Barta's bound for the XY model on a square prism

For 8 spins 1/2, H = Σ (SᵢˣSⱼˣ + SᵢʸSⱼʸ) over 12 bonds: 1–2, 1–4, 1–5, 2–3, 2–6, 3–4, 3–7, 4–8, 5–6, 5–8, 6–7, 7–8. Bound the lowest energy E with total Sᶻ = 0, and the step from E to the lowest energy with Sᶻ = 1.

Bounds are rounded outwards (lower ones down, upper ones up) unless marked “about”. Errors and the step's range come from the printed bounds.

Rotating the sublattice {1,3,6,8} by π about z (Marshall) makes every exchange element −1/2, so E ≥ min Hψ/ψ for any ψ > 0 on the 70 configurations with 4 spins down. If a counts antiparallel bonds, ψ = 1 has Hψ/ψ = −0.5a. As a is at most 12 and averages 12×2×4×4/(8×7) = 48/7, −6 ≤ E ≤ −3.428.

Take ψ = tᵃ with t = 1.11. Exchanging an antiparallel bond's spins adds −½t^(the change in a) to the diagonal energy. The worst configuration at each a:
a | configurations | down spins of the worst | Hψ/ψ
12 | 2 | {2,4,5,7} | −½(12t⁻⁴) ≥ −3.953
8 | 30 | {3,4,5,6} | −½(8) ≥ −4.000
6 | 32 | {1,2,3,5} | −½(4t² + 2) ≥ −3.465
4 | 6 | {1,2,3,4} | −½(4t⁴) ≥ −3.037
So E ≥ −4.000.

For comparison, a star of d bonds with Sᶻ = m has its lowest level at −Δ/4 − ½√((d+1)²/4 + (Δ² − 1)m²) if |m| ≤ (d − 1)/2, where Δ = 0 is the zz coupling. Its polarized states, at Δd/4, lie higher. H is the sum of the stars of 3 bonds around {1,3,6,8}, with the minima −4/4, so E ≥ −4×1 = −4.

The eigenvector certifies −3.63028 ≤ E ≤ −3.63027. Barta's and Rayleigh's bounds, each optimized, with parameters counted after symmetry and errors relative to that upper end:
  tᵃ (1 parameter): −4.000 (10%) and −3.613 (0.48%)
  + pairs at distance 2 (2 parameters): −3.723 (2.6%) and −3.6264 (0.11%)
  + all pairs (2 parameters): −3.723 (2.6%) and −3.6264 (0.11%)
Rayleigh's best t is about 1.152, and at its unrounded value Barta's bound is about −4.001.

With 3 spins down, such functions give [−3.3662, −3.36619]. So by them alone the step lies between −3.3662 + 3.6264 = 0.2602 and −3.36619 + 3.723 = 0.35681. That sector's eigenvector certifies [−3.36620, −3.36619], and the two eigenvectors narrow the difference to [0.26407, 0.26409].